Squares of spin sums for a Heisenberg magnet on a graph of seven sites and twelve bonds

Site i has spin sᵢ and spin vector Sᵢ (ħ = 1). Enclose the lowest eigenvalue E₀ of
  (a) H = 3S₁·S₂ + 3S₁·S₃ + 2S₂·S₃ + S₂·S₄ + 3S₂·S₅ + 3S₃·S₅ + 3S₃·S₆ + S₃·S₇ + 2S₄·S₆ + S₄·S₇ + S₅·S₇ + 3S₆·S₇, with all spins 3/2
  (b) H = 3S₁·S₂ − S₁·S₃ + 3S₂·S₃ + S₂·S₄ − S₂·S₅ − S₃·S₅ + S₃·S₆ − S₃·S₇ − S₄·S₆ + S₄·S₇ + 3S₅·S₇ + S₆·S₇, with all spins 2
  (c) H = 3S₁·S₂ + S₁·S₃ + 3S₂·S₃ + S₂·S₄ + 3S₂·S₅ + S₃·S₅ + 3S₃·S₆ + 3S₃·S₇ + S₄·S₆ + 3S₄·S₇ + S₅·S₇ + S₆·S₇, with all spins 3/2

Bounds are rounded outwards (lower ones down, upper ones up). Percentages come from the rounded numbers as printed, and those for product states are rounded up.

(a) Each Sᵢ² is a number, so any diagonal may be added to the matrix of couplings. The diagonal (6, 4, 6, 2, 7, 6, 3) makes it positive semidefinite:
  2H + 6S₁² + 4S₂² + 6S₃² + 2S₄² + 7S₅² + 6S₆² + 3S₇² = (3/2)(2S₁ + S₂ + S₃)² + (1/2)(S₂ + 2S₄ + 2S₆ + S₇)² + (1/4)(−S₂ + 3S₃ + 4S₆ + 2S₇)² + (1/6)(−S₃ + 2S₅ + 3S₇)² + (1/12)(3S₂ + 5S₃ + 8S₅)² + (S₂ + S₅)².
So E₀ ≥ −[6·(15/4) + 4·(15/4) + 6·(15/4) + 2·(15/4) + 7·(15/4) + 6·(15/4) + 3·(15/4)]/2 = −255/4 = −63.75. Not every square can vanish:
  (2S₁ + S₂ + S₃)² ≥ 3. With A = S₁ and B = S₂ + S₃ it equals 2(A + B)² + 2A² − B², which is least when A + B, A and B have the spins 1/2, 3/2 and 2.
This adds [(3/2)·3]/2, and E₀ ≥ −123/2 = −61.5.

For an upper bound, take coherent spins in a plane, with sites 1 to 7 at 0°, 210°, 150°, 90°, 0°, 330°, 180°. Each bond gives its coupling times sᵢsⱼ times a cosine. Leaving out any zeros, ⟨H⟩ = (27/4)·(−√3/2) + (27/4)·(−√3/2) + (9/2)·(1/2) + (9/4)·(−1/2) + (27/4)·(−√3/2) + (27/4)·(−√3/2) + (27/4)·(−1) + (9/4)·(√3/2) + (9/2)·(−1/2) + (9/4)·(−1) + (27/4)·(−√3/2) = −81/8 − 63√3/4 ≤ −37.4048. For classical vectors of lengths sᵢ the same identity gives H ≥ −153/4, so no product state is more than 2.3% deeper.

To do better, take the state with
  S₁ + S₅ + S₆ (spin 9/2) and S₂ + S₃ + S₇ (spin 9/2) coupled to spin 0, with scalar product −99/4
  S₄ᶻ = 3/2
In a group of sites at its largest spin p, Sᵢ acts as sᵢ/p times the group's spin, and an inner bond gives sᵢsⱼ. A bond between separate factors of the state gives ⟨Sᵢᶻ⟩⟨Sⱼᶻ⟩. This gives ⟨H⟩ = 3·(−11/4) + 3·(−11/4) + 2·(9/4) + 3·(−11/4) + 3·(−11/4) + 3·(−11/4) + 9/4 − 11/4 + 3·(−11/4) = −91/2 = −45.5.

Hence −61.5 ≤ E₀ ≤ −45.5, a gap of 35% of the trial energy's depth below the spectrum's mean (at 0). Numerically (uncertified) E₀ ≈ −49.1181, so the lower bound has 77% of the slack.

(b) The diagonal (4, 13/2, 9/2, 3/2, 3, 3, 6) makes the couplings positive semidefinite:
  2H + 4S₁² + (13/2)S₂² + (9/2)S₃² + (3/2)S₄² + 3S₅² + 3S₆² + 6S₇² = (1/4)(4S₁ + 3S₂ − S₃)² + (1/6)(2S₂ + 3S₄ − 2S₆ + 2S₇)² + (1/3)(−S₂ − S₃ + 3S₅ + 3S₇)² + (1/21)(S₂ + 5S₆ + 7S₇)² + (1/56)(3S₂ + 7S₃ + 8S₆)² + (73/24)(S₂ + S₃)².
So E₀ ≥ −[4·6 + (13/2)·6 + (9/2)·6 + (3/2)·6 + 3·6 + 3·6 + 6·6]/2 = −171/2 = −85.5.

For an upper bound, take coherent spins in a plane, with sites 1 to 7 at 0°, 180°, 0°, 180°, 180°, 180°, 0°. Then ⟨H⟩ = 12·(−1) − 4 + 12·(−1) + 4 − 4 − 4·(−1) + 4·(−1) − 4 − 4 + 4·(−1) + 12·(−1) + 4·(−1) = −56. For classical vectors the same identity gives H ≥ −57, so no product state is more than 1.8% deeper.

To do better, take the state with
  S₁ + S₃ (spin 4) and S₂ coupled to spin 2 down, with scalar product −10 and ⟨S₁ᶻ⟩ = ⟨S₃ᶻ⟩ = −5/3, ⟨S₂ᶻ⟩ = 4/3
  S₄ + S₅ + S₆ (spin 6) and S₇ coupled to spin 4 up, with scalar product −14 and ⟨S₄ᶻ⟩ = ⟨S₅ᶻ⟩ = ⟨S₆ᶻ⟩ = 28/15, ⟨S₇ᶻ⟩ = −8/5
The moments follow from a rule: if spins p and q are coupled to total spin S with Sᶻ = S, the first has the mean z component [S(S+1) + p(p+1) − q(q+1)]/(2S + 2). This gives ⟨H⟩ = 3·(−5) − 4 + 3·(−5) + (4/3)·(28/15) − (4/3)·(28/15) − (−5/3)·(28/15) + (−5/3)·(28/15) − (−5/3)·(−8/5) − 4 − 14/3 + 3·(−14/3) − 14/3 = −64.

Hence −85.5 ≤ E₀ ≤ −64, a gap of 34% of the trial energy's depth below the spectrum's mean (at 0).

(c) The diagonal (2, 10, 7, 5, 3, 3, 6) makes the couplings positive semidefinite:
  2H + 2S₁² + 10S₂² + 7S₃² + 5S₄² + 3S₅² + 3S₆² + 6S₇² = (1/2)(2S₁ + 3S₂ + S₃)² + (1/3)(3S₂ + S₃ + 3S₅ + S₇)² + (1/3)(3S₃ + S₄ + 3S₆ + S₇)² + (1/10)(5S₂ + S₃ + 2S₄ − 2S₇)² + (2/345)(23S₃ − 9S₄ + 14S₇)² + (262/69)(S₄ + S₇)².
So E₀ ≥ −[2·(15/4) + 10·(15/4) + 7·(15/4) + 5·(15/4) + 3·(15/4) + 3·(15/4) + 6·(15/4)]/2 = −135/2 = −67.5.

For an upper bound, take coherent spins in a plane, with sites 1 to 7 at 0°, 180°, 0°, 0°, 0°, 180°, 180°. Then ⟨H⟩ = (27/4)·(−1) + 9/4 + (27/4)·(−1) + (9/4)·(−1) + (27/4)·(−1) + 9/4 + (27/4)·(−1) + (27/4)·(−1) + (9/4)·(−1) + (27/4)·(−1) + (9/4)·(−1) + 9/4 = −81/2 = −40.5. For classical vectors the same identity gives H ≥ −81/2, so this is a classical ground state.

To do better, take the state with
  S₁ + S₃ + S₄ + S₅ (spin 6) and S₂ + S₆ + S₇ (spin 9/2) coupled to spin 3/2 up, with scalar product −63/2 and ⟨S₁ᶻ⟩ = ⟨S₃ᶻ⟩ = ⟨S₄ᶻ⟩ = ⟨S₅ᶻ⟩ = 21/20, ⟨S₂ᶻ⟩ = ⟨S₆ᶻ⟩ = ⟨S₇ᶻ⟩ = −9/10
This gives ⟨H⟩ = 3·(−21/8) + 9/4 + 3·(−21/8) − 21/8 + 3·(−21/8) + 9/4 + 3·(−21/8) + 3·(−21/8) − 21/8 + 3·(−21/8) − 21/8 + 9/4 = −387/8 = −48.375.

Hence −67.5 ≤ E₀ ≤ −48.375, a gap of 40% of the trial energy's depth below the spectrum's mean (at 0). Numerically E₀ ≈ −50.7653, so the lower bound has 88% of the slack.